The size of the ground state of a potential that changes its power, from energies alone

In the continuum in three dimensions, H = −∇² + V(r) (ħ = 1, mass ½), with V(r) = 30r√(1 + r). Without its wavefunction, bound the ground state's kinetic energy ⟨T⟩, ⟨r²⟩, ⟨1/r⟩, the density at the origin, and the polarizability α, defined by the second-order shift −½αF² under a potential Fz. Each gap is relative to the middle of its interval.

Bounds are rounded outwards (lower ones down, upper ones up), and the least transition energy Δ is rounded down. Gaps and other percentages come from the printed numbers.

Validated node counts give 26.05233 < E < 26.052331 for the ground state, and put the lowest p level above 38.780367. So every dipole transition costs at least Δ = 12.728. The Thomas–Reiche–Kuhn sum Σ(Eₙ − E)|⟨n|z|0⟩|² = 1 then gives ⟨r²⟩ ≤ 3/Δ ≤ 0.23571 and ⟨T⟩ ≥ 3Δ/4 ≥ 9.5460 (Bertlmann–Martin).

For any f, the ground-state energy E(δ) of H + δf is concave in δ, with slope ⟨f⟩ at 0. So ⟨f⟩ lies between (E(δ) − E)/δ and (E − E(−δ))/δ, which need only lower bounds on E(±δ) and the upper bound on E. A numerical wavefunction was used to choose the size of δ, but any δ gives valid bounds.

For f = T, which changes the mass:
δ | E(δ) above | lower | E(−δ) above | upper | gap
0.1 | 26.9860 | 9.33 | 25.0594 | 9.93 | 6.2%
0.02 | 26.24351 | 9.55 | 25.85879 | 9.68 | 1.4%
0.004 | 26.090753 | 9.605 | 26.013814 | 9.630 | 0.26%

For f = r², H − δf is unbounded below, which gives no upper bound:
δ | E(δ) above | lower
5 | 27.18654 | 0.2268
1 | 26.28566 | 0.2333
0.2 | 26.099278 | 0.23473

For f = 1/r:
δ | E(δ) above | lower | E(−δ) above | upper | gap
0.5 | 27.48683 | 2.868 | 24.57366 | 2.958 | 3.1%
0.1 | 26.34268 | 2.903 | 25.76020 | 2.922 | 0.65%
0.02 | 26.110542 | 2.9105 | 25.994048 | 2.9142 | 0.13%

For f = V′ = 15(2 + 3r)/√(1 + r):
δ | E(δ) above | lower | E(−δ) above | upper | gap
0.01 | 26.466114 | 41.378 | 25.638388 | 41.395 | 0.041%
0.002 | 26.135100 | 41.3845 | 25.969555 | 41.3880 | 0.0085%
0.0004 | 26.068885 | 41.3850 | 26.035776 | 41.3875 | 0.0060%

From ⟨T⟩ ≤ 9.63, Heisenberg's inequality gives ⟨r²⟩ ≥ 2.25/⟨T⟩ ≥ 0.23364, and its Coulomb version gives ⟨1/r⟩ ≤ √⟨T⟩ ≤ 3.1033. The first is exact for a Gaussian and the second for an exponential. At the uncertified true values, ⟨T⟩ ≈ 9.6173, ⟨r²⟩ ≈ 0.23509 and ⟨1/r⟩ ≈ 2.9123, these two inequalities miss by 0.48% and 6.5%, while the sum rule misses ⟨r²⟩ by 0.26% and ⟨T⟩ by 0.74%.

Altogether 0.23473 ≤ ⟨r²⟩ ≤ 0.23571. Since α = 2Σ|⟨n|z|0⟩|²/(Eₙ − E), Cauchy–Schwarz with the sum rule gives α ≥ ⟨r²⟩²/4.5 ≥ 0.01224 (Kirkwood), and replacing each denominator by Δ gives α ≤ 2⟨r²⟩/(3Δ) ≤ 0.01235. By Schwinger's identity, |ψ(0)|² = ⟨V′⟩/(4π) is between 3.29331 and 3.29352.

The same steps for other parameters, each with its own small δ:
- V = 0.5r√(1 + r) has Δ = 1.0984 and 0.8238 ≤ ⟨T⟩ ≤ 0.8287, so 2.715 ≤ ⟨r²⟩ ≤ 2.732, which miss the uncertified 2.7268 by 0.43% and 0.19%. Concavity gives ⟨r²⟩ ≥ 2.721, so 1.64 ≤ α ≤ 1.66.
- V = 4r√(1 + r) has Δ = 3.7643 and 2.823 ≤ ⟨T⟩ ≤ 2.844, so 0.7911 ≤ ⟨r²⟩ ≤ 0.797, which miss the uncertified 0.79536 by 0.54% and 0.21%. Concavity gives ⟨r²⟩ ≥ 0.7940, so 0.140 ≤ α ≤ 0.142.